Closed-walk bounds for the Γ-matrix Kitaev model on a four-coordinated tetragonal net, K = (3, 3, 2)

Spins 3/2, each with five anticommuting Hermitian matrices Γ that square to 1, sit on an infinite four-coordinated tetragonal net. Its 3D cell has eight sites (A1 to A8), and A5(−1,0,1) is A5 shifted by (−1,0,1) cells. Each cell's 16 bonds form three symmetry classes:
class 1, K₁ = 3: A1–A2, A1–A3, A2–A7, A3–A7, A4–A5, A4–A8, A5–A6, A6–A8 (making squares)
class 2, K₂ = 3: A1–A4, A2–A5(−1,0,1), A3–A8(0,1,1), A6–A7(1,−1,0) (making dimers)
class 3, K₃ = 2: A1–A7(0,−1,0), A2–A3(−1,0,0), A4–A6(0,1,0), A5–A8(1,0,0) (making dimers)
A site uses a different Γ for each of its bonds in H = Σ K ΓᵢΓⱼ. Bound the ground-state energy per site, e, without assuming a flux sector.

Bounds are rounded outwards (lower ones down, upper ones up), and a tiny safety margin can shift even round values. Gaps come from the printed bounds.

Kitaev's mapping turns H into free Majorana fermions with conserved bond signs uᵢⱼ = −uⱼᵢ = ±1. For the best signs, e = −⟨|ε|⟩/2, averaged over the eigenvalues ε of Mᵢⱼ = iKuᵢⱼ. Row sums show |ε| ≤ 11. The moments μₙ = ⟨εⁿ⟩ count closed walks, and odd loops cancel against their reverses. Let w₁, w₂ be the mean product of iu around these loops, from −1 (π flux) to 1:
w₁: A1–A2–A7–A3, two squares a cell
w₂: A1–A3–A2(1,0,0)–A7(1,0,0)–A6(0,1,0)–A4, four hexagons a cell
With ΣK² = 31 at A1,
  μ₂ = 31
  μ₄ = 1663 + 162w₁
  μ₆ = 105283 + 21384w₁ + 1944w₂
  μ₈ = 7258369 + 2221344w₁ + 368064w₂ + 261792v
where −1 ≤ v ≤ 1 averages the 46 further loops a cell that 8 steps can trace.

Cauchy–Schwarz gives e ≥ −√μ₂/2 ≥ −2.7839. An even polynomial that touches t = |ε| from above at 4 and 8 uses more:
  180224 + 19200t² − 192t⁴ + t⁶ − 110592t = (t − 4)²(t − 8)²(176 + 24t + t²) ≥ 0.
Averaging gives 110592⟨|ε|⟩ ≤ 561411 − 9720w₁ + 1944w₂, which is at most 573075, at w₁ = −1 and w₂ = 1. So e ≥ −21225/8192 > −2.5910.

For a trial sector, take u = 1 along each bond as listed, but −1 on A2–A7 and A1–A7(0,−1,0), repeated in every cell. Then w₁ = −1 and w₂ = 1, and this sector has μ₄ = 1501 and μ₆ = 85843. Hölder's inequality gives e ≤ −√(μ₂³/μ₄)/2 ≤ −2.2275, and polynomials under |ε| of degree 8, 12 and 32 give −2.4354, −2.4933 and −2.5412. An uncertified band sum is −2.5440.

Any even polynomial above |ε| on [0, 11] bounds e from below once every loop is given its worst flux. A linear program picks one of each degree, and Sturm's theorem checks it. The last two columns describe the uncertified optimum, and like the gap they use the loop relations.
degree | loop types | e ≥ | with loop relations | relative gap to −2.5412 | touches at t | w₁, w₂
2 | 0 | −2.7839 | −2.7839 | 9.6% | 5.6 | –
4 | 1 | −2.6876 | −2.6876 | 5.8% | 5.0, 11.0 | −1
6 | 2 | −2.5872 | −2.5872 | 1.8% | 3.5, 7.8 | −1, 1
8 | 10 | −2.5860 | −2.5765 | 1.4% | 3.3, 7.5, 11.0 | −1, 1
10 | 31 | −2.5803 | −2.5576 | 0.65% | 2.7, 6.1, 8.3 | −1, 1
12 | 138 | −2.5803 | −2.5547 | 0.53% | 2.6, 5.8, 8.2, 11.0 | −1, 1
The 3402 loop relations at degree 12 are among the linear inequalities that follow when two loops' signs fix that of a third.

The best lower bound is the table's entry for degree 12 with loop relations, from a separate polynomial that isn't printed. So −2.5547 ≤ e ≤ −2.5412. At degree 12 with the loop relations, w₁ ≥ −0.76 would force e ≥ −2.5411, so over 88% of those squares have π flux; and w₂ ≤ −0.18 would force e ≥ −2.5410, so over 41% of those hexagons have zero flux. The 0.0135 between the bounds is too wide for this energy argument to fix the sign of w₂.